Ground-state bootstrap of coupled anharmonic modes

On the whole of ℝ², with ħ = 1, H = ½(p_x² + p_y²) + V and
  V = 2x² + 0.25x⁴ + y² + y⁴ + 2x²y + 0.5xy + 0.25y.
Bound the ground energy E₀ on both sides.

Bounds, including derived ones, are rounded outwards (lower ones down, upper ones up). Widths, growth factors and percentages come from the printed numbers, and keep two significant digits.

The partial derivatives of V are
  V_x = x³ + 4xy + 4x + 0.5y
  V_y = 4y³ + 2x² + 0.5x + 2y + 0.25
Stationarity, ⟨[H, O]⟩ = 0, gives
  O = xp_x: ⟨p_x²⟩ = ⟨x⁴⟩ + 4⟨x²y⟩ + 4⟨x²⟩ + 0.5⟨xy⟩
  O = yp_y: ⟨p_y²⟩ = 4⟨y⁴⟩ + 2⟨x²y⟩ + 0.5⟨xy⟩ + 2⟨y²⟩ + 0.25⟨y⟩
  O = p_x: ⟨x³⟩ + 4⟨xy⟩ + 4⟨x⟩ + 0.5⟨y⟩ = 0
  O = p_y: 4⟨y³⟩ + 2⟨x²⟩ + 0.5⟨x⟩ + 2⟨y⟩ + 0.25 = 0
So E₀ = ⟨ε⟩, with ε = 0.75x⁴ + 3y⁴ + 5x²y + 4x² + xy + 2y² + 0.375y.

Every state has ⟨O†O⟩ ≥ 0, and the ground state also has ⟨O†[H, O]⟩ ≥ 0, as O cannot lower its energy. For O = ∂_x + W, with a polynomial W, these are ⟨P⟩ ≥ 0 and ⟨N⟩ ≥ 0, where
  P = xV_x + W² − W_x, N = ½V_xx − 2WV_x + 0.5|∇W|², and likewise in the other variables.

From below:
  O = ∂_x − 0.03 + 1.9x + 0.15y − 0.04x² + 0.39xy − 0.03y²: P₁ = 1.0016x⁴ − 0.0312x³y + 0.1545x²y² − 0.0234xy³ + 0.0009y⁴ − 0.152x³ + 5.47x²y + 0.003xy² − 0.009y³ + 7.6124x² + 1.0466xy + 0.0243y² − 0.034x − 0.399y − 1.8991
  O = ∂_y + 0.16 + 0.12x + 1.7y + 0.67x² + 0.02xy − 0.32y²: P₂ = 0.4489x⁴ + 0.0268x³y − 0.4284x²y² − 0.0128xy³ + 4.1024y⁴ + 0.1608x³ + 4.2828x²y − 0.0088xy² − 1.088y³ + 0.2288x² + 0.9144xy + 4.7876y² + 0.0184x + 1.434y − 1.6744
  ε − 0.5P₁ − 0.5P₂ = 0.02475x⁴ + 0.0022x³y + 0.13695x²y² + 0.0181xy³ + 0.94835y⁴ − 0.0044x³ + 0.1236x²y + 0.0029xy² + 0.5485y³ + 0.0794x² + 0.0195xy − 0.40595y² + 0.0078x − 0.1425y + 1.78675
This equals 1.72 + vᵀGv, where the positive pivots of G's Gaussian elimination show that it is a sum of squares:
  v = (y², xy, x², y, x, 1), G = [0.94835, 0.00905, −0.0185, 0.27425, −0.0043, −0.245; 0.00905, 0.17395, 0.0011, 0.00575, 0.0665, 0.004; −0.0185, 0.0011, 0.02475, −0.0047, −0.0022, 0.0042; 0.27425, 0.00575, −0.0047, 0.08405, 0.00575, −0.07125; −0.0043, 0.0665, −0.0022, 0.00575, 0.071, 0.0039; −0.245, 0.004, 0.0042, −0.07125, 0.0039, 0.06675], pivots ≈ 0.95, 0.17, 0.024, 0.0047, 0.038, 0.0031
Hence E₀ ≥ 1.72.

From above:
  O = ∂_x + 2.3x − 0.1y: N₃ = −4.6x⁴ + 0.2x³y − 18.4x²y + 0.8xy² − 16.9x² − 1.5xy + 0.1y² + 2y + 4.65
  O = ∂_y − 0.1x + 3.1y: N₄ = 0.8xy³ − 24.8y⁴ + 0.4x³ − 12.4x²y + 0.1x² − 2.7xy − 6.4y² + 0.05x − 1.55y + 5.81
  −ε − 0.3N₃ − 0.2N₄ + 0.1V_y = 0.63x⁴ − 0.06x³y − 0.16xy³ + 1.96y⁴ − 0.08x³ + 3x²y − 0.24xy² + 0.4y³ + 1.25x² − 0.01xy − 0.75y² + 0.04x − 0.465y − 2.532
This equals −2.8 + vᵀGv:
  v = (y², xy, x², y, x, 1), G = [1.96, −0.08, −0.68, 0.2, −0.06, −0.57; −0.08, 1.36, −0.03, −0.06, 1.2, 0.04; −0.68, −0.03, 0.63, 0.3, −0.04, 0.03; 0.2, −0.06, 0.3, 0.39, −0.045, −0.2325; −0.06, 1.2, −0.04, −0.045, 1.19, 0.02; −0.57, 0.04, 0.03, −0.2325, 0.02, 0.268], pivots ≈ 2.0, 1.4, 0.39, 0.023, 0.12, 0.018
Hence E₀ ≤ 2.8.

Give weight 1 to x and y and weight 2 to each momentum. Both conditions, for all O up to a total weight, and stationarity, for products of two such O, form a semidefinite program in the moments. Its least and greatest ⟨H⟩ bound E₀, and its duals are checked exactly. The width between the bounds is relative to the zero-point energy, E₀ − min V ≈ 1.90.

constraints | free moments | lower | upper | width | seconds
⟨V⟩ with position moments only | 14 | −0.0160 | none | — | 0.01
weight 2, without ⟨O†[H, O]⟩ ≥ 0 | 11 | 1.75 | none | — | 0.03
weight 2 (8 operators) | 17 | 1.75 | 2.40 | 0.34 | 0.03
weight 3 (16 operators) | 35 | 1.8848 | 1.900 | 0.0080 | 0.1
weight 4 (30 operators) | 52 | 1.8867357 | 1.88691 | 9.2×10⁻⁵ | 0.5
weight 5 (50 operators) | 85 | 1.88674228 | 1.88674236 | 4.2×10⁻⁸ | 3

Trial states give E₀ ≤ 1.911 (Hartree product) and E₀ ≤ 1.88674229 (44 oscillator states a variable). The bootstrap's upper bound passes the first at weight 3.

With constraints left out at weight 4, each bound's distance from the opposite end of the best interval, [1.88674228, 1.88674229], grows by the factor in brackets:

restriction | lower | upper
momenta appear in no product | 1.8805 (×950) | 2.28 (×2300)
no O above weight 2 mixes variables | 1.88659 (×23) | 1.8901 (×20)
⟨O†O⟩ only to weight 3 | 1.88608 (×100) | 1.8894 (×16)
no O of weight 4 acts on x | 1.88630 (×67) | 1.8879 (×6.9)
no O of weight 4 acts on y | 1.8856 (×170) | 1.8959 (×55)

The same constraints bound other means. The further columns are uncertified.

mean of | certified at weight 4 | a loose optimum at weight 2, without ⟨O†[H, O]⟩ ≥ 0 | Hartree product state
x | [0.03832, 0.03839] | 0.043 | 0.020
y | [−0.16925, −0.16909] | −0.15 | −0.16
x² | [0.26357, 0.26368] | 0.27 | 0.25
y² | [0.26329, 0.26350] | 0.30 | 0.26
xy | [−0.02608, −0.02601] | −0.033 | −0.0033
x⁴ | [0.20878, 0.20918] | 0.11 | 0.18
p_x² | [0.98459, 0.98477] | 0.95 | 1.01

The covariance of x and y is in [−0.01961, −0.01951], so they are anticorrelated. A Gaussian with variances 0.25 and 0.22, centred at (0.02, −0.16), gives E₀ ≤ 1.9196, above the best upper bound by 1.7% of the zero-point energy. The harmonic approximation min V + ½Σω, with min V ≈ −0.016 and ω ≈ 1.41, 1.93, gives 1.654, which is provably too low.